A massless particle in a harmonic trap with a Gaussian dimple: local-energy bounds for a nonlocal operator

In the continuum in three dimensions (ħ = c = 1), H = |p| + V(r), where |p| = √(−∇²) and V = r²/2 − e^(−8r²). Bound the lowest level E for ℓ = 0, ℓ = 1 and ℓ = 3. Gaps are relative to the kinetic energy.

Bounds are rounded outwards (lower ones down, upper ones up). Gaps come from the printed numbers.

Dividing out r^ℓ turns each sector into the radial problem in D = 3 + 2ℓ dimensions. The kernel of |p| is negative off the diagonal, so Barta's inequality survives: E ≥ inf L, with L = V + (|p|ψ)/ψ, for any positive ψ. Take ψ = z^h Q(z), with z = a²/(a² + r²), h = (D + 1)/2 and a polynomial Q. Since z^h is the Poisson kernel, |p| acts on it by a derivative in a, and further derivatives give |p|z^(h+j) = z^h Tⱼ(z)/a, with T₀ = 2hz − 1 and Tⱼ₊₁ = Tⱼ + [Tⱼ/2 − (1 − z)(hTⱼ + zTⱼ′)]/(h + j). For each number of terms, a is chosen anew and linear programs choose Q, which is rounded to integers, and interval arithmetic proves each infimum. The tables show L at a few radii, the Ritz upper bound from the same functions, and the gap between the two bounds.

For ℓ = 0, D = 3, and the recursion starts with T₀ = −1 + 4z, T₁ = −1/4 − 2z + 6z², T₂ = −1/8 − z/2 − 3z² + 8z³ and T₃ = −5/64 − z/4 − 3z²/4 − 4z³ + 10z⁴.
- a = 1.2 and Q = 1 give L = V + (−5 + 20z)/6 ≥ 1.5, tightest at r = 0. This ψ has ⟨|p|⟩ = 5/4 and ⟨V⟩ ≈ 0.64406.
- a = 1 and Q = 7 − 10z + 5z² give L = V + (−41 + 364z − 600z² + 320z³)/(8Q) ≥ 1.68, tightest at r ≈ 0 and 0.68.
- a = 1.2 and Q = 1 + 63z − 106z² + 53z³ give L = V + (−2445 − 26320z + 210000z² − 339200z³ + 169600z⁴)/(384Q) ≥ 1.751, tightest at r ≈ 0, 0.60 and 1.4.
- a = 1 and Q = 1 + 30050z − 100209z² + 144648z³ − 100932z⁴ + 28179z⁵ give L ≥ 1.766, tightest at r ≈ 0.34, 0.76 and 1.4.
- With two terms the search removed under 15% of the error, so no bound is listed.
terms | L(0.2) | L(0.5) | L(1) | L(2.5) | L(5) | lower | upper | gap | lower bound's time
1 | 1.70 | 2.00 | 1.63 | 2.92 | 11.85 | 1.5 | 1.895 | 30% | 10 ms
3 | 1.71 | 1.70 | 1.69 | 3.10 | 11.97 | 1.68 | 1.848 | 13% | 0.3 s
4 | 1.787 | 1.763 | 1.788 | 2.565 | 10.411 | 1.751 | 1.7980 | 3.6% | 0.3 s
6 | 1.807 | 1.778 | 1.780 | 2.495 | 9.860 | 1.766 | 1.7974 | 2.4% | 0.4 s
With up to eight terms Ritz reaches 1.7960, which leaves a gap of 2.3% of the kinetic energy, itself about 1.30.

For ℓ = 1, D = 5, and the recursion starts with T₀ = −1 + 6z, T₁ = −1/6 − 2z + 8z², T₂ = −1/16 − 3z/8 − 3z² + 10z³ and T₃ = −1/32 − 3z/20 − 3z²/5 − 4z³ + 12z⁴.
- a = 1.5 and Q = 1 give L = V + (−2 + 12z)/3 ≥ 2.33, tightest at r = 0. This ψ has ⟨|p|⟩ = 5/3 and ⟨V⟩ ≈ 1.1117.
- a = 1.5 and Q = 3 + z give L = V + (−19 + 96z + 48z²)/(9Q) ≥ 2.42, tightest at r ≈ 1.4.
- a = 1.2 and Q = 17 − 27z + 13z² give L = V + (−1065 + 12090z − 20400z² + 10400z³)/(96Q) ≥ 2.53, tightest at r ≈ 1.3.
- a = 1.5 and Q = 1 + 13782z − 22704z² + 11156z³ give L = V + (−49105 − 828696z + 6866976z² − 10866560z³ + 5354880z⁴)/(60Q) ≥ 2.56, tightest at r ≈ 0 and 1.1.
- a = 1.5 and Q = 1 − 18z + 12916z² − 31792z³ + 27604z⁴ − 8048z⁵ give L ≥ 2.619, tightest at r ≈ 0, 0.87 and 1.7.
terms | L(0.25) | L(0.8) | L(1.5) | L(3) | L(8) | lower | upper | gap | lower bound's time
1 | 2.65 | 2.76 | 2.46 | 4.63 | 31.47 | 2.33 | 2.779 | 25% | 7 ms
2 | 2.78 | 2.81 | 2.43 | 4.57 | 31.43 | 2.42 | 2.728 | 17% | 0.1 s
3 | 2.62 | 2.56 | 2.56 | 4.69 | 31.49 | 2.53 | 2.703 | 9.7% | 0.2 s
4 | 2.733 | 2.608 | 2.591 | 4.341 | 29.38 | 2.56 | 2.6625 | 5.7% | 0.2 s
6 | 2.792 | 2.626 | 2.633 | 3.603 | 17.64 | 2.619 | 2.6575 | 2.2% | 0.4 s
With up to eight terms Ritz reaches 2.6573, which leaves a gap of 2.1% of the kinetic energy, itself about 1.79.

For ℓ = 3, D = 9, and the recursion starts with T₀ = −1 + 10z, T₁ = −1/10 − 2z + 12z², T₂ = −1/40 − z/4 − 3z² + 14z³ and T₃ = −1/112 − z/14 − 3z²/7 − 4z³ + 16z⁴.
- a = 1.5 and Q = 1 give L = V + (−2 + 20z)/3 ≥ 3.68, tightest at r ≈ 1.8. This ψ has ⟨|p|⟩ = 3 and ⟨V⟩ ≈ 1.1225.
- a = 2 and Q = 1 + 3z give L = V + (−13 + 40z + 360z²)/(20Q) ≥ 3.83, tightest at r ≈ 0 and 1.7.
- a = 1.5 and Q = 10 − 17z + 8z² give L = V + (−17 + 264z − 456z² + 224z³)/(3Q) ≥ 3.88, tightest at r ≈ 1.6.
- a = 1.5 and Q = 1 + 80z − 182z² + 111z³ give L = V + (−3047 − 62960z + 816720z² − 1675520z³ + 994560z⁴)/(840Q) ≥ 3.927, tightest at r ≈ 1.8.
- a = 2 and Q = 33 − 357z + 1367z² − 2033z³ + 1300z⁴ − 289z⁵ give L ≥ 3.9991, tightest at r ≈ 0, 1.2 and 2.0.
terms | L(0.3) | L(1) | L(2) | L(4) | L(10) | lower | upper | gap | lower bound's time
1 | 5.30 | 4.45 | 3.73 | 8.16 | 49.48 | 3.68 | 4.123 | 17% | 8 ms
2 | 4.27 | 4.17 | 3.94 | 8.29 | 49.51 | 3.83 | 4.037 | 7.8% | 0.1 s
3 | 4.12 | 3.98 | 3.99 | 8.38 | 49.61 | 3.88 | 4.041 | 6.0% | 0.2 s
4 | 7.008 | 3.944 | 3.951 | 7.813 | 48.19 | 3.927 | 4.0123 | 3.2% | 0.2 s
6 | 4.291 | 4.0167 | 3.9994 | 7.012 | 50.08 | 3.9991 | 4.00870 | 0.36% | 0.4 s
With up to eight terms Ritz reaches 4.00846, which leaves a gap of 0.35% of the kinetic energy, itself about 2.67.

The step from ℓ = 0 to ℓ = 1 is between 0.823 and 0.892.